Certified bond orders and charges of pentalene in the extended Hubbard model

The molecule is C₈H₆, with the SMILES C1=CC2=CC=CC2=C1. Its eight carbons, numbered in that order, have one π orbital each, and the nine bonds are 1–2–…–8, 1–8 and 3–7. The Hamiltonian is H = −Σ tᵢⱼhᵢⱼ + U Σ nᵢ↑nᵢ↓ + V Σ (nᵢ − 1)(nⱼ − 1), where hᵢⱼ = Σσ (c†ᵢσ cⱼσ + h.c.) hops along a bond. The hopping tᵢⱼ is 0.9 on 3–7, and 1 on the other bonds, with U = 4 and V = 1.5 on the bonds.

Consider the lowest state of this finite lattice model with eight π electrons and total spin S = Sᶻ = 0, or the equal mixture if there are several. We bound its expectation values of 10 local operators X, such as h₂₃, n₂, n₁↑n₁↓ and S₂·S₃. A bond's order is ⟨hᵢⱼ⟩/2.

Bounds are rounded outwards (lower ones down, upper ones up, after a tiny safety margin that can shift even round values). Ratios and percentages come from the printed numbers.

The Hückel levels are −2.299, −1.414, −1.034, −0.428, 0, 1.414, 1.828 and 1.934, so eight free electrons close a shell below a gap of 0.428. Atom by atom, the frontier orbitals are (0.51, 0.11, −0.46, 0.11, 0.51, 0.11, −0.46, 0.11) at −0.428 and (0, 0.50, 0, −0.50, 0, 0.50, 0, −0.50) at 0. A Lanczos vector of spin 0 over 4900 determinants shows that the lowest singlet has ⟨H⟩ ≤ −6.0315, against −5.2982 for the best determinant found, a correlation energy of 0.7333. So that singlet's ⟨X⟩ lies between the least and greatest values over all moments that obey its ceiling on ⟨H⟩, make ⟨A†B⟩ a positive semidefinite matrix, and have ⟨A†Z⟩ = 0 for Z = Σnᵢ − 8 and the total Sᶻ and S⁺. They are also invariant under spin rotations and the four permutations of the atoms that preserve H. A and B run over 1, cᵢσ, nᵢ, nᵢ↑nᵢ↓, cᵢ↑cᵢ↓ and the spins Sᵢ and the families below, together with adjoints, spin-rotated images and i ↔ j.

level | added | moments | ⟨H⟩ ≥ | room under the ceiling | room/correlation energy | seconds for all X
1 | nᵢ↓cᵢ↑ on the 8 atoms | 96 | −8.3999 | 2.3684 | 323% | 1.3
2 | c†c and cc on all 28 pairs (the D, Q and G conditions); Sᶻᵢcⱼ↑ + S⁻ᵢcⱼ↓ on the 9 bonds | 464 | −6.3938 | 0.3623 | 49% | 14
3 | nᵢcⱼ↑ on the 9 bonds; c†ⱼ↓cᵢ↑cᵢ↓ on the 9 bonds; Sᶻᵢcₖ↑ + S⁻ᵢcₖ↓ on the 12 pairs i, k two bonds apart | 1014 | −6.2802 | 0.2487 | 34% | 47
4 | stationarity conditions, ⟨[H, A†B]⟩ = 0, true of any eigenstate, for A and B of the form cᵢ↑ or nᵢ↓cᵢ↑ | 1023 | −6.2796 | 0.2481 | 34% | 47

Each end of each interval on ⟨X⟩ has its own verified certificate.

X | free electrons | level 1 | level 2 | level 3 | level 4 | symmetry-averaged trial state
h₁₂ | 1.293 | [0.28, 1.42] | [0.76, 1.30] | [0.807, 1.261] | [0.880, 1.229] | 1.047
h₂₃ | 1.066 | [0.08, 1.42] | [0.62, 1.26] | [0.704, 1.236] | [0.750, 1.176] | 1.076
h₃₇ | 1.015 | [−1.26, 2.00] | [−0.11, 1.47] | [−0.027, 1.344] | [0.130, 1.256] | 0.355
h₂₃ − h₃₇ | 0.051 | [−1.89, 2.25] | [−0.80, 1.22] | [−0.591, 1.143] | [−0.461, 0.954] | 0.721
n₁ | 1.179 | [0.30, 1.74] | [0.75, 1.34] | [0.792, 1.268] | [0.883, 1.184] | 0.973
n₂ | 0.808 | [0.45, 1.51] | [0.73, 1.18] | [0.787, 1.150] | [0.838, 1.088] | 1.026
n₁↑n₁↓ | 0.348 | [−0.01, 0.77] | [0.02, 0.39] | [0.034, 0.335] | [0.074, 0.286] | 0.119
n₂↑n₂↓ | 0.163 | [−0.01, 0.55] | [0.02, 0.25] | [0.050, 0.234] | [0.074, 0.202] | 0.150
S₂·S₃ | −0.107 | [−0.70, 0.70] | [−0.39, −0.04] | [−0.365, −0.076] | [−0.344, −0.081] | −0.287
S₃·S₇ | −0.097 | [−0.73, 0.73] | [−0.43, 0.16] | [−0.360, 0.141] | [−0.340, 0.133] | 0.034

Level 3 proves that the interaction lowers ⟨n₁↑n₁↓⟩. No level proves that bond 2–3 has a higher order than 3–7, that the interaction lowers ⟨S₂·S₃⟩, that atom 2 has a negative π charge or that atom 1 has a positive π charge, as in the trial state. Subtracting level 4's intervals of h₂₃ and h₃₇ would give [−0.506, 1.046], 1.10 times as wide as bounding the difference itself. Stationarity narrows the intervals by 6% for S₃·S₇ up to 37% for n₁.

A worse trial state raises the ceiling. At level 3 the interval for h₃₇ then grows like this:

ceiling raised by | room | interval | width/√room
0 | 0.2487 | [−0.027, 1.344] | 2.7
0.2 | 0.4487 | [−0.205, 1.548] | 2.6
0.7 | 0.9487 | [−0.527, 1.801] | 2.4
4 | 4.2487 | [−1.813, 2.001] | 1.9

From the first row to the third, the width goes as the room to the power 0.40.